Two qubits with Heisenberg exchange, and two modes with transverse and anisotropic coupling

With Pauli matrices X, Y, Z and untruncated oscillators a and b, in units of a's quantum,
H = −0.25(X₁X₂ + Y₁Y₂ + Z₁Z₂) + a†a + b†b + 0.5(X₁ + X₂)(a + a†) + [(0.5X₂ − 0.25iY₂)b† + h.c.].
Bound the ground energy E from below, by sums of squares and by constraints on the ground state's moments.

Bounds are rounded outwards (lower ones down, upper ones up). Gaps and percentages come from the printed numbers, unless stated otherwise.

H is real and commutes with Z₁Z₂(−1)^(a†a + b†b). A Ritz state with up to 12 quanta gives E ≤ −1.51936674, which is S ≈ 1.27 below the uncoupled level at −0.250. Dropping the squares A†A with A = 0.5(X₁ + X₂) + a and A†A with A = 0.5X₂ − 0.25iY₂ + b leaves −0.8125 − 0.25Z₂ − 0.75X₁X₂ − 0.25(Y₁Y₂ + Z₁Z₂), so E ≥ −1.6216, a gap of 0.080 S.

Any other squares A†A may be dropped too, if what remains acts on the qubits alone. Letting A combine a, a†, b, b† and qubit operators of the same symmetry gives −1.5315, closing 88% of that gap. Further terms in A, the best pair first, with the runners-up in brackets:
Z₂b and Z₂b†: −1.5241, 95% closed (in their place, the pair with Z₂a would reach about −1.5273 and that with iX₁Y₂a −1.5277).
iX₁Y₂b and iX₁Y₂b†: −1.5220, 97% closed (in their place, the pair with X₁X₂a would reach about −1.5225 and that with X₁X₂b −1.5227).
X₁X₂a and X₁X₂a†: −1.5211, 98% closed (in their place, the pair with Z₁Z₂a would reach about −1.5217 and that with Y₁Y₂a −1.5217).

Pruned and rounded, such a certificate is H = R + Σ Qᵢⱼvᵢ†vⱼ, with Q positive semidefinite and given by its lower triangle:
v = (X₁, X₂, iY₂, a, a†, Z₂b, Z₂b†, X₁X₂a, iX₁Y₂b),
Q = [0.487; 0, 0.521; −0.046, 0, 0.258; 0.519, 0.473, −0.007, 0.994; −0.021, 0.026, −0.007, 0, 0.003; 0.054, −0.16, 0.477, −0.006, −0.027, 0.975; −0.054, 0.09, 0.023, 0.027, 0.006, 0, 0.024; 0.001, 0.002, 0, 0, 0, 0, 0, 0.003; 0, 0, 0, 0, 0, 0, 0, 0, 0.001].
Expanding reproduces H's terms with oscillators, here up to adjoints:
X₁a: 0.519 − 0.021 + 0.002 = 0.5
X₂a: 0.001 + 0.473 + 0.026 = 0.5
X₂b: 0.477 + 0.023 = 0.5
iY₂b: 0.16 + 0.09 = 0.25
a†a: 0.994 + 0.003 + 0.003 = 1
b†b: 0.975 + 0.024 + 0.001 = 1
iY₂a: 0.007 − 0.007 = 0
X₁Z₂b: 0.054 − 0.054 = 0
Z₂ab: 0.027 − 0.027 = 0
Z₂b†a: −0.006 + 0.006 = 0
What remains is R = −1.293 − 0.25(X₁X₂ + Y₁Y₂ + Z₁Z₂), whose lowest eigenvalue gives E ≥ −1.543. This short version closes 77% of the first gap.

Allowing every A that is linear in the oscillators is the same as minimizing ⟨H⟩ over moments of degree 2 with all ⟨A†A⟩ ≥ 0, and gives −1.519427. An eigenstate also has ⟨[H, O]⟩ = 0, which that optimum violates. Of the most violated cases, these four gain most, with shares from unrounded bounds:
[H, Z₁X₂b] = −0.5Z₁ − 0.25Z₁Z₂ + 0.5i(Y₁b − Y₂b) − Z₁X₂b − i(Y₁X₂ab + Y₁X₂a†b) + 0.5(Z₁Z₂b² − Z₁Z₂b†b) has the mean −0.0036. Imposed alone, it closes 4.1% of what is left.
[H, X₂b] = −0.5 − 0.25Z₂ − X₂b + 0.5i(Y₁Z₂b − Z₁Y₂b) + 0.5(Z₂b² − Z₂b†b) has the mean 0.0017. Imposed alone, it closes 3.2% of what is left.
[H, X₁Z₂b] = 0.25X₁X₂ − 0.5iX₁Y₂ − 0.5i(Y₁b − Y₂b) − X₁Z₂b − i(X₁Y₂ab + X₁Y₂a†b + X₁Y₂b² + X₁Y₂b†b) − 0.5(X₁X₂b² − X₁X₂b†b) has the mean 0.0033. Imposed alone, it closes 2.8% of what is left.
[H, iY₁b] = −0.5iY₁X₂ − 0.25Y₁Y₂ − iY₁b − 0.5(X₁Z₂b − Z₁X₂b) − Z₁ab − Z₁a†b has the mean 0.0033. Imposed alone, it closes 2.4% of what is left.
A ground state has ⟨O†[H, O]⟩ ≥ 0 as well, since O cannot lower its energy. The cases that limit the fourth moments are
O = a²: ⟨X₁a†²a + X₂a†²a + 2a†²a²⟩ ≤ 0.
O = ab: ⟨0.5(X₂a†b†a + X₁a†b†b + X₂a†b†b) − 0.25iY₂a†b†a + 2a†b†ab⟩ ≤ 0.
O = b²: ⟨X₂b†²b − 0.5iY₂b†²b + 2b†²b²⟩ ≤ 0.

In the table O runs over the products whose commutator fits the degree, and ⟨Oᵢ†[H, Oⱼ]⟩ is a positive matrix.
constraints | moments | lower bound | gap/S | time
degree 2: squares | 65 | −1.519427 | 4.7e-5 | 10 ms
and [H, O] | 65 | −1.519404 | 2.9e-5 | 20 ms
and O†[H, O] | 65 | −1.519404 | 2.9e-5 | 40 ms
degree 4: squares alone | 291 | −1.519427 | 4.7e-5 | 0.2 s
and O†[H, O] for O = a², ab, b² | 291 | −1.5193732 | 5.1e-6 | 0.2 s
and [H, O] | 291 | −1.5193703 | 2.8e-6 | 0.2 s
and O†[H, O] | 291 | −1.51936677 | 2.4e-8 | 0.6 s
Squares of degree 4 alone gain nothing, as their quartic terms cannot cancel. The solver's residuals are bounded with the ground state's ‖aᵏψ‖ ≤ 1 and ‖bᵏψ‖ ≤ 0.75ᵏ, which follow from taking those powers for O. Maximizing ⟨H⟩ under the last row's constraints gives E ≤ −1.51894 with no trial state.

With ⟨H⟩ held below the Ritz bound, the sixth row encloses these moments of the equal mixture of ground states:
moment | first row's optimum (uncertified) | proved
⟨X₁X₂⟩ | 0.982 | [0.9818, 0.9819]
⟨Y₁Y₂⟩ | −0.083 | [−0.077, −0.074]
⟨Z₁Z₂⟩ | 0.092 | [0.083, 0.085]
⟨X₁a⟩ | −0.990 | [−0.9903, −0.9902]
⟨X₂a⟩ | −0.980 | [−0.9800, −0.9799]
⟨X₂b⟩ | −0.497 | [−0.4971, −0.4970]
⟨iY₂b⟩ | −0.079 | [−0.0785, −0.0783]
⟨a²⟩ | 0.985 | [0.9850, 0.9852]
⟨a†a⟩ | 0.983 | [0.9827, 0.9829]